Cutting planes from counting electrons and coupling spins: the valence electrons of CaN at 2.30 Å

CaN, with its nuclei 2.30 Å apart along z. We keep 7 electrons in 8 localized ROHF/def2-SVP orbitals of the doublet, and freeze the other 20. Filled in the mean field: 1 = s(N), 2 = pz(N), 3 = px(N). Half filled: 4 = s(Ca). Empty: 5 = py(Ca), 6 = px(Ca), 7 = py(N), 8 = sp(Ca).

H = Σ h_pq E_pq + ½ Σ (pq|rs)(E_pq E_rs − δ_qr E_ps), where E_pq = a_p†a_q + b_p†b_q, and a and b annihilate up and down electrons. Our bounds are for this finite model, defined by these rounded integrals, with h_pq = h_qp, (pq|rs) = (qp|rs) = (rs|pq) and all others zero. Repulsion integrals under 6 were replaced by their mean field. All energies are in millihartree.
h11 = −3822, h22 = −3260, h33 = −3179, h44 = −1170, h55 = −1227, h66 = −1303, h77 = −3462, h88 = −1570, h12 = −16, h14 = 94, h18 = 354, h24 = −175, h28 = −162, h36 = 347, h48 = −234, h57 = −52
(11|11) = 653, (11|22) = 604, (11|33) = 592, (11|44) = 160, (11|55) = 189, (11|66) = 210, (11|77) = 664, (11|88) = 283, (22|22) = 612, (22|33) = 537, (22|44) = 160, (22|55) = 187, (22|66) = 205, (22|77) = 600, (22|88) = 271, (33|33) = 582, (33|44) = 158, (33|55) = 185, (33|66) = 210, (33|77) = 585, (33|88) = 271, (44|44) = 236, (44|55) = 220, (44|66) = 217, (44|77) = 156, (44|88) = 198, (55|55) = 244, (55|66) = 213, (55|77) = 186, (55|88) = 212, (66|66) = 242, (66|77) = 204, (66|88) = 213, (77|77) = 737, (77|88) = 279, (88|88) = 236
(12|12) = 122, (13|13) = 118, (16|16) = 6, (17|17) = 133, (18|18) = 27, (23|23) = 30, (27|27) = 34, (28|28) = 14, (36|36) = 21, (37|37) = 31, (38|38) = 13, (45|45) = 48, (46|46) = 44, (48|48) = 28, (56|56) = 15, (58|58) = 22, (68|68) = 21, (78|78) = 10
(11|12) = −6, (11|14) = −23, (11|18) = −87, (11|24) = 42, (11|28) = 40, (11|36) = −80, (11|48) = 43, (22|12) = 29, (22|14) = −17, (22|18) = −70, (22|24) = 41, (22|28) = 36, (22|36) = −69, (22|48) = 40, (33|12) = 9, (33|14) = −18, (33|18) = −71, (33|24) = 35, (33|28) = 29, (33|36) = −76, (33|48) = 40, (44|12) = −18, (44|24) = −8, (44|36) = 6, (44|48) = −25, (55|12) = −21, (55|28) = −9, (66|12) = −18, (66|28) = −7, (77|12) = 20, (77|14) = −22, (77|18) = −90, (77|24) = 42, (77|28) = 38, (77|36) = −83, (77|48) = 43, (88|12) = −27, (88|18) = −13, (88|36) = −8, (88|48) = 11
(12|14) = 12, (12|18) = 12, (12|28) = −7, (12|36) = −11, (13|16) = −23, (13|23) = 6, (13|26) = −9, (13|38) = −8, (13|46) = 10, (13|68) = 19, (14|18) = 7, (16|38) = 6, (17|25) = −6, (17|27) = 14, (17|45) = 8, (17|58) = 15, (17|78) = −22, (18|24) = −9, (18|28) = −14, (18|36) = 19, (24|28) = 6, (24|36) = −8, (25|45) = −7, (25|58) = −6, (26|46) = −7, (28|36) = −10, (37|67) = −7, (38|46) = 9, (38|68) = 8, (45|58) = 14, (46|68) = 13

How far can a lower bound on the energy E of the lowest doublet be raised by linear inequalities that can be derived by hand, with no new matrix conditions? The variational 2-RDM (two-electron reduced density matrix) lower bound, or bootstrap, is a semidefinite program. Its unknowns are the one- and two-body moments (expectation values), and it minimizes ⟨H⟩ under conditions that the true state meets. The moments that it finds, the minimizer, need not be those of any state. They can be taken real, and averaged over spin rotations and the changes of orbitals' signs that leave H unchanged. For an open shell, averaging over rotations makes the program smaller but the bound weaker. We start with the sum rules ⟨N⟩ = 7, ⟨E_pq N⟩ = 7⟨E_pq⟩ and ⟨S²⟩ = ¾, and with ⟨O†O⟩ ≥ 0 for every O that removes two electrons (the P condition), adds two (Q) or moves one (G). At each step we try several further conditions, and keep the cheapest that gains at least half as much as the best.

For orbital 1, say, n1 = E11, m1 = 2 − n1, q1 = n1 − 1, S1 is its spin, and z1, s1 and d1 project on zero, single and double occupation. A configuration lists the number of electrons in each orbital. The upper bound comes from a trial state, here the lowest doublet eigenvector, at −12576.466. Its main configurations, with their weights rounded down, are 21210010 88.1%, 22200010 5.3%, 21211000 2.2%, 21110110 1.1%, 22100110 0.89%, 22201000 0.77%. Numbers are computed in floating point unless they are called proved. Proved bounds are rounded outwards. Unproved energies and gains can be off by 1 in their last digit, as we round them so that they add up. Working uses the printed numbers, an expectation value given without working uses the unrounded moments, and a 0 may be a small number rounded.

Step 1. P, Q and G give −12597.755, which leaves a gap of 21.289. We show a few of the moments, rounded, in units of 10⁻⁴. We mostly pick ones that differ a lot from the trial state's, or that a test below depends on.
moment | meaning | trial state | minimizer
m3 | holes in px(N) | 290 | 5444
q2 | excess electrons in pz(N) | 693 | 3406
q4 | excess electrons in s(Ca) | −717 | 503
s4 | s(Ca) singly occupied | 9242 | 8179
z1 | s(N) empty | 10 | 69
S3·S4 | spin correlation of px(N) and s(Ca) | −48 | −2703
E57 | an electron from py(N) to py(Ca) | 1603 | 2004
Against the trial state, the minimizer changes the terms of H that move no electrons by +8.96. Among the others, it saves most on moving an electron from py(N) to py(Ca) (−4.17), then an electron from s(Ca) to sp(Ca) (−3.89), then an electron from px(N) to px(Ca) (−3.65).

To find the numbered tests, we scan thousands of simple inequalities at the minimizer, and pick a few that it breaks, favouring short ones with a large estimated gain. For contrast, we sometimes add one that it meets.

(1) While s(Ca) holds one electron, the other orbitals have spin 0 or 1, to make ½ in all. Then S4·S = ½(S² + S4² − (S − S4)²) is ¾ or −¼. So S4·S ≥ −¼ s4.
⟨S4·S⟩ = ⟨¾ s4 + S1·S4 + S2·S4 + S3·S4 + S4·S5 + S4·S6 + S4·S7 + S4·S8⟩ = ¾(8179) + (−9) + (−4298) + (−2703) + 36 + 23 + (−2720) + (−41) ≈ −3578
⟨¼ s4 + S4·S⟩ = ¼(8179) + (−3578) ≈ −1533, which is impossible. The trial state gives 146.

(2) An odd number of electrons in pz(N), s(Ca), py(Ca) and sp(Ca) leaves a net spin. With Y = q2 + q4 + n5 + n8 − 1 and T = S2 + S4 + S5 + S8, Y + 2Tz is odd, so its square is at least 1, and averaging over rotations gives 3Y² + 4T² ≥ 3.
⟨Y²⟩ = ⟨3 − 2 q2 − 2 q4 − n5 − n8 − s2 − s4 + 2 d5 + 2 d8 + 2 q2q4 + 2 q2n5 + 2 q2n8 + 2 q4n5 + 2 q4n8 + 2 n5n8⟩ = 30000 − 2(3406) − 2(503) − 943 − 256 − 6495 − 8179 + 2(120) + 2(61) + 2(−288) + 2(349) + 2(−39) + 2(−622) + 2(−174) + 2(42) = 5207
⟨T²⟩ = ⟨¾ s2 + ¾ s4 + ¾ s5 + ¾ s8 + 2 S2·S4 + 2 S2·S5 + 2 S2·S8 + 2 S4·S5 + 2 S4·S8 + 2 S5·S8⟩ = ¾(6495) + ¾(8179) + ¾(704) + ¾(134) + 2(−4298) + 2(−202) + 2(−10) + 2(36) + 2(−41) + 2(0) = 2604
⟨3Y² + 4T² − 3⟩ = 3(5207) + 4(2604) − 30000 = −3963, which is impossible. The trial state gives 11488. Mixing in 3963/15451 ≈ 26% of the trial state would repair it, so alone it can close at most that much of the gap.

(3) The spin of s(N) can't pair fully with s(Ca), py(N) and sp(Ca) at once. They have spin j ≤ 3/2, and its product with a spin ½ is at least −(j + 1)/2. So S1·(S4 + S7 + S8) ≥ −(5/4) s1.
⟨(5/4) s1 + S1·S4 + S1·S7 + S1·S8⟩ = (5/4)(12) + (−9) + (−21) + (−15) = −30, which is impossible. The trial state gives 51. So alone it can close at most 30/81 ≈ 37% of the gap.

A triangle inequality says that the probabilities of an occupation pattern on three spin orbitals and of its opposite have a nonnegative sum.
A condition's cost is its number of Lagrange multipliers: one for an equation or inequality, and r(r + 1)/2 for each spin block with r rows, which makes 6304 for P, Q and G. Its gain is the rise in the bound when we add it and solve again.
condition | cost | gain
(1) alone | 1 | 1.733
(2) alone | 1 | 0.250
(3) alone | 1 | 0.170
(1) for every choice of orbitals | 8 | 2.858
all triangle inequalities | 1120 | 0.306
We keep (1) alone, and the gap falls to 19.556.

Step 2.
moment | meaning | trial state | minimizer
m3 | holes in px(N) | 290 | 4808
s2 | pz(N) singly occupied | 9236 | 6607
z1 | s(N) empty | 10 | 75
S6·S7 | spin correlation of px(Ca) and py(N) | −103 | −306
E57 | an electron from py(N) to py(Ca) | 1603 | 2100

(4) W = 3 S2·S4 − 5 S2·S7 vanishes unless pz(N) has an unpaired electron. If only orbital 4 has one too, W ≥ −9/4, and if only 7 has, W ≥ −5/4. If both have, W is −½ in the quartet and −3 or 4 in the doublets. So W ≥ −3 s2.
⟨3 s2 + 3 S2·S4 − 5 S2·S7⟩ = 3(6607) + 3(−4638) − 5(1502) = −1603, which is impossible. The trial state gives 629. So alone it can close at most 1603/2232 ≈ 72% of the gap.

(5) While s(N) holds one electron, the other orbitals have spin 0 or 1, to make ½ in all. Then S1·S = ½(S² + S1² − (S − S1)²) is ¾ or −¼. So S1·S ≥ −¼ s1.
⟨S1·S⟩ = ⟨¾ s1 + S1·S2 + S1·S3 + S1·S4 + S1·S5 + S1·S6 + S1·S7 + S1·S8⟩ = ¾(16) + 11 + (−11) + (−11) + (−4) + 0 + (−23) + (−17) = −43
⟨¼ s1 + S1·S⟩ = ¼(16) + (−43) = −39, which is impossible. The trial state gives 39. So alone it can close at most 39/78 ≈ 50% of the gap.

(6) The spin of px(Ca) can't pair fully with px(N) and py(N) at once. They have spin j ≤ 1. So S6·(S3 + S7) ≥ −s6.
⟨s6 + S3·S6 + S6·S7⟩ = 342 + (−207) + (−306) = −171, which is impossible. The trial state gives 27.

condition | cost | gain
(4) alone | 1 | 0.317
(5) alone | 1 | 0.252
(6) alone | 1 | 0.231
(2) alone | 1 | 0.174
(5) for every choice of orbitals | 8 | 1.125
(6) for every choice of orbitals | 168 | 0.406
(4) for every choice of orbitals | 336 | 0.373
all triangle inequalities | 1120 | 0.169
We keep (5) for every choice of orbitals, and the gap falls to 18.431.

Step 3.
moment | meaning | trial state | minimizer
m3 | holes in px(N) | 290 | 3969
s2 | pz(N) singly occupied | 9236 | 6995
z1 | s(N) empty | 10 | 76
S3·S4 | spin correlation of px(N) and s(Ca) | −48 | −1933
E57 | an electron from py(N) to py(Ca) | 1603 | 2141

(7) The spin of pz(N) can couple to s(N) only while that holds one electron, and S1·S2 is −¾ in a singlet and ¼ in a triplet. So S1·S2 ≤ ¼ s1.
⟨¼ s1 − S1·S2⟩ = ¼(15) − 14 = −10.25, which is impossible. The trial state gives 10.2. So alone it can close at most 10.25/20.45 ≈ 50% of the gap.

(8) Let T = S1 + S7 + S8, the spin of s(N), py(N) and sp(Ca), and X = s7 − s1 − s8. If just 7 is singly occupied, X = 1 and a spin is left over, so T² ≥ ¾. Otherwise X ≤ 0. So T² ≥ ¾X.
⟨T² − ¾X⟩ = ⟨(3/2) s1 + (3/2) s8 + 2 S1·S7 + 2 S1·S8 + 2 S7·S8⟩ = (3/2)(15) + (3/2)(119) + 2(−13) + 2(−18) + 2(−45) = 49, so it holds. The trial state gives 140.

(9) W = 5 S2·S4 − 3 S2·S7 vanishes unless pz(N) has an unpaired electron. If only orbital 4 has one too, W ≥ −15/4, and if only 7 has, W ≥ −¾. If both have, W is ½ in the quartet and −4 or 3 in the doublets. So W ≥ −4 s2.
⟨4 s2 + 5 S2·S4 − 3 S2·S7⟩ = 4(6995) + 5(−4945) − 3(1598) = −1539, which is impossible. The trial state gives 3136. So alone it can close at most 1539/4675 ≈ 33% of the gap.

condition | cost | gain
(7) alone | 1 | 0.051
(9) alone | 1 | 0.157
(7) for every choice of orbitals | 56 | 0.065
(8) for every choice of orbitals | 168 | 0.000
(6) for every choice of orbitals | 168 | 0.086
(9) for every choice of orbitals | 336 | 0.217
(4) for every choice of orbitals | 336 | 0.395
We keep (4) for every choice of orbitals, and the gap falls to 18.036.

One more scan finds no promising inequality that differs much from the earlier tests, so we stop.

Erdahl's T1 condition is ⟨O†O + OO†⟩ ≥ 0 for any sum O of products of three annihilators. The three-body terms cancel. T2 is like T1, but for products of a creator followed by two annihilators. T2′ extends T2 by letting each of its two squares add its own single annihilators, on any of the same orbitals, to O.
These three additions cost 345, and close 15% of the gap. Leaving out each addition in turn would lose 0.000, 1.147 and 0.395. So (1) could now be dropped. For comparison, P, Q and G would leave 16.643 with all of T1 at a cost of 15792, or 3.773 with all of T2′ at a cost of 164856. On top of all of T2′, our inequalities would still gain 0.078, so it doesn't imply them all.

For the member of the multiplet with Sz = S, which S₊ annihilates, instead of the average over rotations, P, Q and G alone would cost 18200 and leave an energy gap of 12.260.

For the conditions that we kept, the Lagrange multipliers write H as a constant plus terms with nonnegative expectation values (a sum-of-squares certificate, too long to print). Rounding them and the trial state, checking in exact arithmetic and rounding the result outwards proves −12594.503 ≤ E ≤ −12576.465.
Evaluating the certificate in the trial state shows where the remaining gap is, rounded so as to add up: 2.496 in P, 1.919 in Q, 11.979 in G, 0.218 in (1), 1.055 in (5) for every choice of orbitals and 0.369 in (4) for every choice of orbitals.